Ground-state energy in 5 dimensions of jellium with the logarithmic repulsion −ln r

Identical classical particles lie in 5 dimensions at mean density 1, with the pair energy v(r) = −ln r. A uniform neutralizing background removes the k = 0 Fourier component. Bound e₀, the infimum of the energy per particle e over all periodic configurations, with any cell and any number of particles in it.

Bounds are rounded outwards (lower ones down, upper ones up). Gaps come from the printed bounds, and shares of the slack are rounded so that they add up.

The potential is a mixture of Gaussians, v = ∫ exp(−τr²) dμ with dμ = dτ/(2τ), up to a constant. Each is positive and has a positive transform, so it contributes at least the larger of 0 and [(π/τ)^(5/2) − 1]/2, before the background is subtracted. So split v at τ = π into the narrow part s = ½E₁(πr²) and the wide part w, with ŵ(k) = ∫₀^π (π/τ)^(5/2) exp(−π²k²/τ) dμ. Poisson summation gives
e = b + ½ Σ n s(r) + ½ Σ m ŵ(k),
where n is the mean number of partners at distance r, m ≥ 0 is the Bragg intensity at |k| > 0 (1 for each reciprocal vector of a lattice), and transforms use exp(−2πik·x). Both sums are nonnegative, as in Onsager's argument, so e₀ ≥ b = [−ŝ(0) − w(0)]/2 ≈ (−0.2 − 0.860973)/2, which rounds down to −0.530487.

The lowest six of 8 crystals, with both sums taken over all shells and their tails bounded:
crystal | first two r (n) | ½ Σ n s | first two k (m) | ½ Σ m ŵ | e, at most
D₅* | 1.149 (10), 1.284 (32) | 0.01564 | 1.231 (40), 1.741 (90) | 0.02436 | −0.49048
D₅ | 1.231 (40), 1.741 (90) | 0.01536 | 1.149 (10), 1.284 (32) | 0.02517 | −0.48995
A₅⁺² | 1.176 (20), 1.358 (30) | 0.01596 | 1.202 (30), 1.473 (30) | 0.02550 | −0.48902
A₅⁺³ | 1.202 (30), 1.473 (30) | 0.01588 | 1.176 (20), 1.358 (30) | 0.02575 | −0.48885
A₅* | 1.092 (12), 1.381 (30) | 0.01904 | 1.182 (30), 1.672 (90) | 0.02961 | −0.48183
A₅ | 1.182 (30), 1.672 (90) | 0.01807 | 1.092 (12), 1.381 (30) | 0.03256 | −0.47985

The sums can't both be small. For any radial Schwartz function g, Σ n g(r) − Σ m ĝ(k) = ĝ(0) − g(0), so g ≤ s and ĝ ≥ −ŵ give Cohn and Kumar's bound e₀ ≥ b + [ĝ(0) − g(0)]/2. One shell, the same in r and k, satisfies this identity for every cubic in x = πr² times e⁻ˣ if 8x² − 54x + 63 = 0 and n = m = eˣ/((4/5)x − 1). The larger root is x = 5.250, so r = 1.2927 and n = 59.55. A cubic can thus gain at most (59.55/2)(0.0004286 + 0.0006551), which rounds up to 0.0323. With x = πr² and y = πk², the transform takes x, x², x³ times e⁻ˣ to 2.5 − y, 8.75 − 7y + y², 39.375 − 47.25y + 13.5y² − y³ times e⁻ʸ. So
g = (−0.0646 + 0.00134x + 0.0184x² − 0.00255x³) e⁻ˣ has
ĝ = (−0.00065625 − 0.0096525y − 0.016025y² + 0.00255y³) e⁻ʸ.
Interval arithmetic proves both inequalities for this pair, which gains 0.031971875: e₀ ≥ −0.4986.

Optimized polynomials, verified in the same way. Gaps are relative to the unit coupling. The shells (uncertified) are the first with a weight over 0.001 in the relaxed optimum, the cheapest n, m ≥ 0 that obey Poisson's formula to that degree. No configuration need have them.
degree | r (n) | k (m) | lower bound | gap | seconds
3 | 1.293 (59.6) | 1.293 (59.6) | −0.49822 | 0.77% | 0.04
7 | 1.265 (49.9), 1.967 (270) | 1.265 (49.9), 1.967 (270) | −0.49508 | 0.46% | 0.07
11 | 1.262 (48.9), 1.929 (217) | 1.262 (48.9), 1.929 (217) | −0.49472 | 0.42% | 0.1
19 | 1.261 (48.6), 1.915 (199) | 1.261 (48.6), 1.915 (199) | −0.49462 | 0.41% | 0.07
31 | 1.261 (48.6), 1.915 (198) | 1.261 (48.6), 1.915 (198) | −0.49462 | 0.41% | 0.2
So −0.49462 ≤ e₀ ≤ −0.49048.

On the D₅* crystal, the slack n (s − g)/2 or m (ŵ + ĝ)/2 of the last g is shared as 37.7% at r = 1.149, 2.2% at r = 1.284, 27.2% at r = 1.625, 8.3% at k = 1.231, 18.3% at k = 1.741, 2.9% at k = 2.132 and 3.4% farther out.

With the g of degree 31, Σ n (s − g) is at most twice the gap of 0.00414 in any configuration at least as good as the best crystal here. For r ≤ 1, s − g ≥ 0.0034, so a particle averages at most 2.5 partners there, where an ideal gas has 5.3.